Thermal correlation of the spin-½ XXZ model on the triangular lattice at T = 6

The infinite triangular lattice has a site at each integer (x,y). Bonds join sites that differ by (1,0), (0,1) or (1,−1). Each site has Pauli matrices X, Y, Z, and H is the sum of −XᵢXⱼ − YᵢYⱼ − (1/2) ZᵢZⱼ over bonds. Bound ⟨X₁X₂⟩, where spin 1 is on the site at (0,0) and spin 2 is on the site at (1,0), in any equilibrium state at temperature T = 6 that has all of H's symmetries.

Bounds are rounded outwards (lower ones down, upper ones up), unless marked "about". Gaps come from the printed numbers.

In equilibrium no local operator a can lower the free energy, which gives the energy–entropy balance ⟨a†[H,a]⟩/T ≥ ⟨a†a⟩ ln(⟨a†a⟩/⟨aa†⟩). The right side is convex, and so at least its tangent (1 + t)⟨a†a⟩ − c⟨aa†⟩ whenever c ≥ eᵗ.

Number the nearby sites 3 = (−1,0), 4 = (0,1), 5 = (0,−1), 6 = (1,−1), 7 = (−1,1), 8 = (2,0), 9 = (1,1), 10 = (2,−1). Then [H, X₁] = 2iZ₁Y₂ + 2iZ₁Y₃ − iY₁Z₂ − iY₁Z₃ + 2iZ₁Y₄ + 2iZ₁Y₅ − iY₁Z₄ − iY₁Z₅ + 2iZ₁Y₆ + 2iZ₁Y₇ − iY₁Z₆ − iY₁Z₇ and [H, Z₁] = 2iY₁X₂ + 2iY₁X₃ − 2iX₁Y₂ − 2iX₁Y₃ + 2iY₁X₄ + 2iY₁X₅ − 2iX₁Y₄ − 2iX₁Y₅ + 2iY₁X₆ + 2iY₁X₇ − 2iX₁Y₆ − 2iX₁Y₇, and so on. Symmetry, with complex conjugation, reduces the averages needed below to m₁ = ⟨X₁X₂⟩, m₂ = ⟨Z₁Z₂⟩, m₃ = ⟨X₂X₃⟩, m₄ = ⟨X₂X₅⟩, m₅ = ⟨Z₂Z₃⟩ and m₆ = ⟨Z₂Z₅⟩. Each inequality is scaled to whole numbers.

For a lower bound:
a = Z₂ has ⟨a†a⟩ = 1, ⟨aa†⟩ = 1 and ⟨a†[H,a]⟩ = 24m₁, and with t = 0, c = 1 gives m₁ ≥ 0.
So m₁ ≥ 0.

For an upper bound:
a = X₁X₂ + Y₁Y₂ + Z₁Z₂ has ⟨a†a⟩ = 3 − 4m₁ − 2m₂, ⟨aa†⟩ = 3 − 4m₁ − 2m₂ and ⟨a†[H,a]⟩ = 48m₁ + 12m₂ − 16m₃ − 32m₄ − 4m₅ − 8m₆, and with t = 0, c = 1 gives 12m₁ + 3m₂ − 4m₃ − 8m₄ − m₅ − 2m₆ ≥ 0.
a = Z₂ + iX₁Y₂ − iY₁X₂ − Z₁ has ⟨a†a⟩ = 4 + 8m₁ − 4m₂, ⟨aa†⟩ = 4 − 8m₁ − 4m₂ and ⟨a†[H,a]⟩ = 16 + 144m₁ − 4m₂ + 16m₃ + 32m₄ − 4m₅ − 8m₆, and with t = 2, c = 15/2 gives 31 − 90m₁ − 28m₂ + 4m₃ + 8m₄ − m₅ − 2m₆ ≥ 0.
The positive operator (1 + Z₂Z₅)(1 + Z₁Z₅) gives 1 + 2m₂ + m₆ ≥ 0.
The positive operator (1 + Z₂Z₄)(1 + Z₁Z₄) gives 1 + 3m₂ ≥ 0.
Added with weights 2, 2, 8, 11, these make 81 − 156m₁ − m₂ − 4m₅ ≥ 0. As no m exceeds 1 in size, m₁ ≤ 43/78, about 0.551.

Imposing this for every a on k connected sites, at 12 equally spaced t up to ±1.375, with stationarity and positive density matrices on k + 1 sites, is a semidefinite program. Gaps are relative to a 14-site cluster's uncertified 0.20.
k | shapes of k sites | unknown averages | m₁ ≥ | m₁ ≤ | gap | time
1 | 1 | 2 | −0.002 | 1.000 | 501% | 0.1 s
2 | 1 | 6 | 0.045 | 0.647 | 301% | 0.2 s
3 | 3 | 71 | 0.070 | 0.551 | 241% | 4 s
The short upper bound above beats the row k = 2, whose grid lacks its t = 0 and 2.

At k = 3, the range is [−0.334, 0.650] without the balance inequalities, [0.070, 0.650] with only the negative t, [0.062, 0.551] with only the positive t, and [0.066, 0.619] with four t up to ±1.125. Leaving out stationarity changes neither end by as much as 0.001. At other temperatures, with the t spaced to suit, it is [0.034, 0.061] at T = 24, [0.053, 0.183] at T = 12, [0.076, 0.648] at T = 3 and [0.056, 0.650] at T = 3/2.